Classical spins with Kitaev and off-diagonal terms on the checkerboard lattice, with J₁, K₁, Γ₁ and J₂

The infinite checkerboard lattice consists of the integer points (x, y) with x + y odd, with metric R² = x² + y². Only symmetries that also keep the grid of points with x and y both even count. Each site has a classical unit vector S in three dimensions, and each pair of class 1 has the energy J₁ S·S′ + K₁ S_γS′_γ − Γ₁ n_αn_β(S_αS′_β + S_βS′_α) and each pair of class 2 has the energy J₂ S·S′. For the separation (x, y) from S to S′, n is the shortest integer vector along (x, y, 0), γ is the axis on which n vanishes, and α, β are the axes on which n is not zero.

class | R² | example | pairs per site
1 | 2 | (1,0) to (0,1) | 2
2 | 4 | (−1,0) to (1,0) | 1

Bound the ground-state energy per site, E₀, for (J₁, K₁, Γ₁, J₂) = (1, 2, −1, 3), (−3, −1, −2, 3), (1, 5, −5, −1) and (−5, 4, −1, −3).

Lower bounds given as decimals are rounded down. Gaps come from the printed bounds.

The Luttinger–Tisza method relaxes |S| = 1 on every site to ⟨|S|²⟩ = 1 on average. The energy is then a quadratic form in Fourier modes, so E₀ ≥ min λ(k), where λ is the lowest eigenvalue of Λ = ½ Σ M e^(ik·r), summed over the separations r from one sublattice to another, with M the matrix of a bond S·MS′. Here k·r = ux + vy, and the sublattices are those of (0,1) and (1,0). The nonzero upper entries are
Λ(1x,1x) = Λ(1y,1y) = Λ(1z,1z) = J₂ cos 2v
Λ(1x,2x) = Λ(1y,2y) = 2J₁ cos u cos v
Λ(1x,2y) = Λ(1y,2x) = 2Γ₁ sin u sin v
Λ(1z,2z) = 2J₁ cos u cos v + 2K₁ cos u cos v
Λ(2x,2x) = Λ(2y,2y) = Λ(2z,2z) = J₂ cos 2u

Symmetric points of the zone, with some exact eigenvalues, are:
k₁ = (0°, 0°): J₂ − 2J₁ − 2K₁, J₂ − 2J₁ (×2), 2J₁ + J₂ (×2), 2J₁ + 2K₁ + J₂
k₂ = (90°, 0°): −J₂ (×3), J₂ (×3)
k₃ = (90°, 90°): −2Γ₁ − J₂ (×2), −J₂ (×2), 2Γ₁ − J₂ (×2)

For (1, 2, −1, 3), the largest singular value of M is 3 in class 1 and 3 in class 2, so term by term E₀ ≥ −2·3 − 3 = −9.
In floating point, λ = −3, −3, −5 at the symmetric points. The least found is −5, at k₃. A grid of N steps along each reciprocal period misses at most B(2π/N)²/8, where B sums bounds on Λ's second derivatives in those phases. With B = 9, the grids N = 8, 64, 8192 (refined only where needed, in interval arithmetic) each have the least λ = −5, and so prove E₀ ≥ −5.70, −5.011, −5.0001.
Coplanar spins with periods (2,2), (2,−2), pointing along [0,1,0] at (1,0); [1,0,0] at (0,1); [0,−1,0] at (3,0); [−1,0,0] at (2,1), have energies per site, coupling by coupling, of (0, 0, −2, −3) and E = −5. So −5.0001 ≤ E₀ ≤ −5. Relative to the size of the upper bound, the gaps were 80% (terms) and 0.0020% (Luttinger–Tisza, all from the grid and rounding).

For (−3, −1, −2, 3), the largest singular value of M is 5 in class 1 and 3 in class 2, so term by term E₀ ≥ −2·5 − 3 = −13.
Here λ = −5, −3, −7 at the symmetric points. The least found is −7, at k₃. With B = 11, the grids N = 8, 64, 8192 each have the least λ = −7, and so prove E₀ ≥ −7.85, −7.014, −7.0001.
Coplanar spins with periods (2,2), (2,−2), pointing along [1,0,0] at (1,0); [0,1,0] at (0,1); [−1,0,0] at (3,0); [0,−1,0] at (2,1), have energies (0, 0, −4, −3) and E = −7. So −7.0001 ≤ E₀ ≤ −7. The gaps were 86% (terms) and 0.0014% (Luttinger–Tisza, all from the grid and rounding).

For (1, 5, −5, −1), the largest singular value of M is 6 in class 1 and 1 in class 2, so term by term E₀ ≥ −2·6 − 1 = −13.
Here λ = −13, −1, −9 at the symmetric points. The least found is −13, at k₁.
Collinear spins with periods (2,0), (0,2), pointing along [0,0,−1] at (1,0); [0,0,1] at (0,1), have energies (−2, −10, 0, −1) and E = −13. So E₀ = −13.

For (−5, 4, −1, −3), the largest singular value of M is 6 in class 1 and 3 in class 2, so term by term E₀ ≥ −2·6 − 3 = −15.
Here λ = −13, −3, 1 at the symmetric points. The least found is −13, at k₁. With B = 12, the grids N = 8, 64, 8192 each have the least λ = −13, and so prove E₀ ≥ −13.93, −13.015, −13.0001.
Parallel spins along (1,0,0) have energies (−10, 0, 0, −3) and E = −13. So −13.0001 ≤ E₀ ≤ −13. The gaps were 15% (terms) and 0.00077% (Luttinger–Tisza, all from the grid and rounding).